Proving Temple's hypothesis for ¹A₁g, ³Eu and ¹Eu in He₄⁶⁺ (square, R = 2 bohr)

Two electrons move in the continuum around fixed nuclei: He(1), He(2), He(3) and He(4) go round a square of side R, where R = 2. In atomic units Ĥ = h₁ + h₂ + 1/r₁₂, with h = −∇²/2 − 2/r_He(1) − 2/r_He(2) − 2/r_He(3) − 2/r_He(4). Energies omit the nuclear repulsion, 4·4/2 + 2·4/2.8284 ≈ 10.828. The point group is D4h, with He(1) at (1.41, 0, 0), He(2) at (0, 1.41, 0), He(3) at (−1.41, 0, 0) and He(4) at (0, −1.41, 0). In each of the sectors ¹A₁g (totally symmetric), ³Eu (transforming like x) and ¹Eu, the levels are E₀ ≤ E₁ ≤ …, with each multiplet counted once. How much repulsion must a bound on E₁ keep for Temple's inequality to bound E₀?

Bounds are rounded outwards (lower ones and ρ down, upper ones up). Gaps and widths come from the printed numbers, and the gaps are rounded up.

For a normalized ψ of K symmetrized correlated Gaussians, λ = ⟨Ĥ⟩ is an upper bound and r = (Ĥ − λ)ψ is the residual. If λ < ρ ≤ E₁, then (Ĥ − E₀)(Ĥ − ρ) ≥ 0, which gives Temple's E₀ ≥ λ − ‖r‖²/(ρ − λ). Even with half its kinetic energy, h is certified to stay above −8.4. So with T the electrons' kinetic energy and any s > 0, Ĥ + c ≥ (T + s)/2 for c = 16.8 + s/2. Dividing the product by Ĥ + c discounts the residual's short wavelengths, and gives the weighted bound E₀ ≥ λ − μ(ρ + c)/(ρ − λ) for a certified μ ≥ 2⟨r|(T + s)⁻¹|r⟩. Both norms are rounded up far enough to cover the rounding of λ.

The states of h below −1.36 are counted by the eigenvalues above 1 of its Birman–Schwinger kernel. Expanding that in 2024 Sturmians, with a bound on the rest, shows that eigenvalue number 33 is at most 0.976, so there are only 32: 6×a₁g + 6×eu + 2×b₁g + 3×a₂u + 2×b₂g + 2×eg + b₂u + b₁u + a₂g. Gaussian orbitals |i⟩ approximate those, and eg + 2×eu + a₁g more allow for correlation. Bounds on their residuals prove h ≥ Σ eᵢ|i⟩⟨i| − 1.36(1 − P), where P projects on all 39. These are the main ones used below, with their radius about the centre of charge and their e:

orbital | √⟨r²⟩ | e
1a₁g | 1.38 | −5.160
1eu | 1.54 | −4.686
1b₁g | 1.63 | −4.287
2a₁g | 1.7 | −3.071
1b₂g | 2.0 | −2.862
2eu | 2.3 | −2.395
3eu | 2.6 | −2.267
2b₁g | 3.1 | −1.971

Without repulsion a configuration has its bare energy, the sum of its e. A state with an electron outside P is only known to lie above −5.160 − 1.36 = −6.520, a ceiling on every bound from these orbitals. Bazley's projection restores part of the repulsion: by Cauchy–Schwarz, 1/r₁₂ is at least the operator that is (Q r₁₂ Q)⁻¹ on a set Q of configurations and 0 elsewhere, so that replacement lowers every level. A bound is set either by an eigenvalue of the matrix inside Q or by something left outside. Q starts from the lowest two configurations. Each later step adds the lowest one outside if that holds the bound down, and otherwise the one that gains most at that step. The first few give a certificate: with their bare energies D on a diagonal and a rounded matrix M ≥ Q r₁₂ Q, completing squares in D + M⁻¹ − x leaves as many negative ones as there are eigenvalues below x. That is done with the exact M⁻¹ and shown rounded, without terms under 0.0005, and rounding M and x can leave it a little below the table's row for the same configurations. The conclusions use each table's last row, and not these short certificates. Each table also shows how far below λ the two bounds on E₀ fall with that ρ, rounded up.

¹A₁g has 7·8/2 (a₁g⊗a₁g) + 8·9/2 (eu⊗eu) + 2·3/2 (b₁g⊗b₁g) + 3·4/2 (a₂u⊗a₂u) + 2·3/2 (b₂g⊗b₂g) + 3·4/2 (eg⊗eg) + 1·2/2 (b₂u⊗b₂u) + 1·2/2 (b₁u⊗b₁u) + 1·2/2 (a₂g⊗a₂g) = 85 configurations. With K = 256 (140 s), λ = −9.69132873, ‖r‖² = 0.0608, s = 5, c = 19.3 and μ = 7.22×10⁻⁷.

added to Q | its bare energy | ρ set by | ρ | ρ − λ | Temple gap | weighted gap
nothing |  | (1eu)² | −9.372 | 0.31932873 | 0.191 | 0.00002245
(1a₁g)² | −5.160 − 5.160 = −10.320 | (1eu)² | −9.372 | 0.31932873 | 0.191 | 0.00002245
(1eu)² | −4.686 − 4.686 = −9.372 | Q's matrix | −8.744 | 0.94732873 | 0.0642 | 0.00000805
(1b₁g)² | −4.287 − 4.287 = −8.574 | Q's matrix | −8.725 | 0.96632873 | 0.0630 | 0.00000791
1eu 3eu | −4.686 − 2.267 = −6.953 | Q's matrix | −8.715 | 0.97632873 | 0.0623 | 0.00000783
(2a₁g)² | −3.071 − 3.071 = −6.142 | Q's matrix | −8.711 | 0.98032873 | 0.0621 | 0.00000780
(1b₂g)² | −2.862 − 2.862 = −5.724 | Q's matrix | −8.708 | 0.98332873 | 0.0619 | 0.00000778
all 85 |  | Q's matrix | −8.679 | 1.01232873 | 0.0601 | 0.00000758

Dropping the repulsion already gives ρ > λ. For the first three, with x = −8.726:

rows of M | rows of M⁻¹, to four decimals | diagonal of D + M⁻¹ − x
1.793  −0.599  −0.084 | 0.6393  0.2311  0.0928 | −0.9547
−0.599  1.903  −0.612 | 0.2311  0.6633  0.2022 | 0.0173
−0.084  −0.612  2.103 | 0.0928  0.2022  0.5381 | 0.6901

The quadratic form is about −0.955(v₁ − 0.242v₂ − 0.097v₃)² + 0.699(v₃ + 0.321v₂)² + 0.0010v₂². Outside Q nothing is below 1a₁g 2a₁g at −8.231, so E₁ ≥ −8.726, against the table's −8.725.

³Eu has 7·8 (a₁g⊗eu) + 8·2 (eu⊗b₁g) + 8·2 (eu⊗b₂g) + 8·1 (eu⊗a₂g) + 3·3 (a₂u⊗eg) + 3·1 (eg⊗b₂u) + 3·1 (eg⊗b₁u) = 111 configurations. With K = 256 (74 s), λ = −9.3815130, ‖r‖² = 0.0776, s = 5, c = 19.3 and μ = 2.09×10⁻⁶.

added to Q | its bare energy | ρ set by | ρ | ρ − λ | Temple gap | weighted gap
nothing |  | 1eu 1b₁g | −8.973 | 0.4085130 | 0.190 | 0.0000529
1a₁g 1eu | −5.160 − 4.686 = −9.846 | 1eu 1b₁g | −8.973 | 0.4085130 | 0.190 | 0.0000529
1eu 1b₁g | −4.686 − 4.287 = −8.973 | Q's matrix | −8.559 | 0.8225130 | 0.0944 | 0.0000273
1b₁g 3eu | −4.287 − 2.267 = −6.554 | Q's matrix | −8.552 | 0.8295130 | 0.0936 | 0.0000271
1eu 1b₂g | −4.686 − 2.862 = −7.548 | Q's matrix | −8.549 | 0.8325130 | 0.0933 | 0.0000270
1b₁g 2eu | −4.287 − 2.395 = −6.682 | Q's matrix | −8.547 | 0.8345130 | 0.0930 | 0.0000270
1eu 2b₁g | −4.686 − 1.971 = −6.657 | Q's matrix | −8.545 | 0.8365130 | 0.0928 | 0.0000269
all 111 |  | Q's matrix | −8.537 | 0.8445130 | 0.0919 | 0.0000267

Dropping the repulsion already gives ρ > λ. For the first three, with x = −8.555:

rows of M | rows of M⁻¹, to four decimals | diagonal of D + M⁻¹ − x
2.34  −0.34  −0.03 | 0.4364  0.0612  0.0124 | −0.8546
−0.34  2.50  −0.37 | 0.0612  0.4163  0.0539 | −0.0017
−0.03  −0.37  2.89 | 0.0124  0.0539  0.3531 | 2.3541

The quadratic form is about 2.354(v₃ + 0.005v₁ + 0.023v₂)² − 0.855(v₁ − 0.071v₂)² + 0.0014v₂². Outside Q nothing is below 1eu 2a₁g at −7.757, so E₁ ≥ −8.555, against the table's −8.552.

¹Eu has 7·8 (a₁g⊗eu) + 8·2 (eu⊗b₁g) + 8·2 (eu⊗b₂g) + 8·1 (eu⊗a₂g) + 3·3 (a₂u⊗eg) + 3·1 (eg⊗b₂u) + 3·1 (eg⊗b₁u) = 111 configurations. With K = 256 (68 s), λ = −9.0838905, ‖r‖² = 0.0898, s = 5, c = 19.3 and μ = 4.08×10⁻⁶.

added to Q | its bare energy | ρ set by | ρ | ρ − λ | Temple gap | weighted gap
nothing |  | 1eu 1b₁g | −8.973 | 0.1108905 | 0.810 | 0.0003800
1a₁g 1eu | −5.160 − 4.686 = −9.846 | 1eu 1b₁g | −8.973 | 0.1108905 | 0.810 | 0.0003800
1eu 1b₁g | −4.686 − 4.287 = −8.973 | Q's matrix | −8.214 | 0.8698905 | 0.104 | 0.0000520
1b₁g 2eu | −4.287 − 2.395 = −6.682 | Q's matrix | −8.203 | 0.8808905 | 0.102 | 0.0000514
1eu 2a₁g | −4.686 − 3.071 = −7.757 | Q's matrix | −8.194 | 0.8898905 | 0.101 | 0.0000510
1a₁g 2eu | −5.160 − 2.395 = −7.555 | Q's matrix | −8.186 | 0.8978905 | 0.101 | 0.0000506
1eu 2b₁g | −4.686 − 1.971 = −6.657 | Q's matrix | −8.179 | 0.9048905 | 0.0993 | 0.0000502
all 111 |  | Q's matrix | −8.130 | 0.9538905 | 0.0942 | 0.0000478

Dropping the repulsion already gives ρ > λ. For the first three, with x = −8.204:

rows of M | rows of M⁻¹, to four decimals | diagonal of D + M⁻¹ − x
1.480  −0.513  −0.011 | 0.7609  0.2451  0.0281 | −0.8811
−0.513  1.621  −0.251 | 0.2451  0.7057  0.0722 | −0.0633
−0.011  −0.251  2.490 | 0.0281  0.0722  0.4090 | 1.9310

The quadratic form is about 1.931(v₃ + 0.015v₁ + 0.037v₂)² − 0.882(v₁ − 0.277v₂)² + 0.0015v₂². Outside Q nothing is below 1eu 2a₁g at −7.757, so E₁ ≥ −8.204, against the table's −8.203.

Below, E₀ is enclosed by λ and the smallest gap. Separate Ritz calculations bound E₁ from above. The width of E₀'s enclosure is given relative to the ionization energy (the ion's ground energy, from a separate trial function, less this level's upper bound: −5.159 + 9.691 = 4.532 for ¹A₁g, −5.159 + 9.381 = 4.222 for ³Eu, −5.159 + 9.083 = 3.924 for ¹Eu).

sector | leading configurations of E₀ → E₁ (uncertified) | E₀ | width | E₁ | E₁ − E₀
¹A₁g | (1a₁g)² (93%) → (1eu)² (77%) | [−9.69133631, −9.69132873] | 0.00017% | [−8.679, −8.633] | [1.012, 1.059]
³Eu | 1a₁g 1eu (99%) → 1eu 1b₁g (99%) | [−9.3815397, −9.3815130] | 0.00063% | [−8.537, −8.524] | [0.844, 0.858]
¹Eu | 1a₁g 1eu (88%) → 1eu 1b₁g (83%) | [−9.0839383, −9.0838905] | 0.0012% | [−8.13, −8.012] | [0.953, 1.072]

The lowest triplet is ³Eu, as the same methods give ³B₁g ≥ −8.932, ³A₂g ≥ −8.866, ³A₂u ≥ −7.874 and at least −7.708 in every other sector.